The hyperfine ground state of an organic radical with 22 nuclei

A spin 1/2, S₁, has H = Σ A S₁·I (model values, MHz) with 2 × ¹H (I = 1/2, A = 30), 4 × ¹H (I = 1/2, A = 15), 2 × ¹³C (I = 1/2, A = 10), 2 × ¹H (I = 1/2, A = 4), 4 × ²H (I = 1, A = 3), 3 × ¹H (I = 1/2, A = 1), 4 × ²H (I = 1, A = −6) and 1 × ¹⁹F (I = 1/2, A = −24). Bound the lowest energy E₀.

Bounds are rounded outwards (lower ones down, upper ones up), term by term in the sums for δ. Errors come from the printed bounds.

E₀ is at least the sum of the minima of H's parts, and for spins a ≤ b a dot product lies between −a(b+1) and ab. Nucleus by nucleus, E₀ ≥ −2×30×(1/2)×(1/2 + 1) − 4×15×(1/2)×(1/2 + 1) − 2×10×(1/2)×(1/2 + 1) − 2×4×(1/2)×(1/2 + 1) − 4×3×(1/2)×(1 + 1) − 3×1×(1/2)×(1/2 + 1) − 4×6×(1/2)×1 − 24×(1/2)×(1/2) = −143.25.

Call the groups' total spins S₂ to S₉. A star of bonds has no sign problem, so by Perron–Frobenius the ground state has each at its largest size, K = 2×1/2 = 1 for S₂, 4×1/2 = 2 for S₃, 2×1/2 = 1 for S₄, 2×1/2 = 1 for S₅, 4×1 = 4 for S₆, 3×1/2 = 3/2 for S₇, 4×1 = 4 for S₈ and 1/2 for S₉. Lieb–Mattis gives its total spin, S = |1 + 2 + 1 + 1 + 4 + 3/2 − 4 − 1/2 − 1/2| = 11/2. The collinear state gives E₀ ≤ −(1/2)×(30×1 + 15×2 + 10×1 + 4×1 + 3×4 + 1×3/2 + 6×4 + 24×1/2) = −61.75, and group by group E₀ ≥ −30×(1/2)×(1 + 1) − 15×(1/2)×(2 + 1) − 10×(1/2)×(1 + 1) − 4×(1/2)×(1 + 1) − 3×(1/2)×(4 + 1) − 1×(1/2)×(3/2 + 1) − 6×(1/2)×4 − 24×(1/2)×(1/2) = −93.25.

Slice the couplings into nested layers, each with one coupling to a sum of spins S(…):
  15 S₁·S₂ ≥ −15×(1/2)×(1 + 1) = −15
  5 S₁·S(2,3) ≥ −5×(1/2)×(3 + 1) = −10
  6 S₁·S(2,3,4) ≥ −6×(1/2)×(4 + 1) = −15
  S₁·S(2,3,4,5) ≥ −1×(1/2)×(5 + 1) = −3
  2 S₁·S(2…6) ≥ −2×(1/2)×(9 + 1) = −10
  S₁·S(2…7) ≥ −1×(1/2)×(21/2 + 1) = −5.75
  −6 S₁·S₈ ≥ −6×(1/2)×4 = −12
  −24 S₁·S₉ ≥ −24×(1/2)×(1/2) = −6
So E₀ ≥ −76.75.

The negative couplings give at least −18, and the positive ones can be treated better. For spin 1/2 and A > 0 the ground state has every group up and the central spin down, mixed with single flip-flops. Its energy is −ΣAK/2 − δ, where the secular equation reads δ = Σ A²K/(2ΣAK + 2δ − A). Here 2ΣAK = 175 and A²K = 30²×1 = 900, 15²×2 = 450, 10²×1 = 100, 4²×1 = 16, 3²×4 = 36, 1²×3/2 = 1.5. The right side falls with δ, so upper and lower bounds alternate, starting from half the largest A:
  δ ≤ 15 gives δ ≥ 900/175 + 450/190 + 100/195 + 16/201 + 36/202 + 1.5/204 ≥ 5.142 + 2.368 + 0.512 + 0.079 + 0.178 + 0.007 = 8.286
  δ ≥ 8.286 gives δ ≤ 900/161.572 + 450/176.572 + 100/181.572 + 16/187.572 + 36/188.572 + 1.5/190.572 ≤ 5.571 + 2.549 + 0.551 + 0.086 + 0.191 + 0.008 = 8.956
  δ ≤ 8.956 gives δ ≥ 900/162.912 + 450/177.912 + 100/182.912 + 16/188.912 + 36/189.912 + 1.5/191.912 ≥ 5.5244 + 2.5293 + 0.5467 + 0.0846 + 0.1895 + 0.0078 = 8.8823
  δ ≥ 8.8823 gives δ ≤ 900/162.7646 + 450/177.7646 + 100/182.7646 + 16/188.7646 + 36/189.7646 + 1.5/191.7646 ≤ 5.5295 + 2.5315 + 0.5472 + 0.0848 + 0.1898 + 0.0079 = 8.8907
So E₀ ≥ −18 − (175/4 + 8.8907) = −70.6407.

From above, couple spins of sizes a and b to c (a ⊗ b → c), step by step. In a coupled state Sᵢ acts as gᵢS(X) (projection theorem), with g = 1 at first. Joining X to Y adds the energy G times the product S(X)·S(Y), where G = Σ A gᵢgⱼ over the bonds between them:
  Align S(1,8,9) to 5: g = 1/10 for spin 1/2 and 4/5 for spin 4, inner bonds −6×2 − 24×0.25 = −18.
  Align S(3,4,5,6) to 8: g = 1/8 for spin 1, 1/4 for spin 2 and 1/2 for spin 4.
  S(1,8,9) with S₂, 5 ⊗ 1 → 4: product (20 − 30 − 2)/2 = −6, G = 30×(1/10) = 3, energy −18; g scales by (30 − 6)/20 = 6/5 and −1/5.
  S(1,2,8,9) with S(3,4,5,6), 4 ⊗ 8 → 4: product (20 − 20 − 72)/2 = −36, G = 15×(3/25)×(1/4) + 10×(3/25)×(1/8) + 4×(3/25)×(1/8) + 3×(3/25)×(1/2) = 0.84, energy −30.24; g scales by (20 − 36)/20 = −4/5 and 9/5.
  S(1…6,8,9) with S₇, 4 ⊗ 3/2 → 11/2: product (35.75 − 20 − 3.75)/2 = 6, G = 1×(−12/125) = −0.096, energy −0.576.
So E₀ ≤ −2×18 − 30.24 − 0.576 = −66.816, with S = 11/2.

Diagonalizing 7686 states certifies −69.632 ≤ E₀ ≤ −69.631 MHz. Measured from the upper end, and relative to the 7.881 that it gains below the collinear state, the errors are 934% for nuclei, 300% for groups, 90% for layers, 13% for δ and 36% for the coupled state. At total Sᶻ = 11/2, ⟨Sᶻ⟩ ≈ −0.375 for S₁, 0.810 for S₂, 1.706 for S₃, 0.874 for S₄, 0.925 for S₅, 3.766 for S₆, 1.477 for S₇, −3.288 for S₈ and −0.396 for S₉, which add up to it apart from rounding.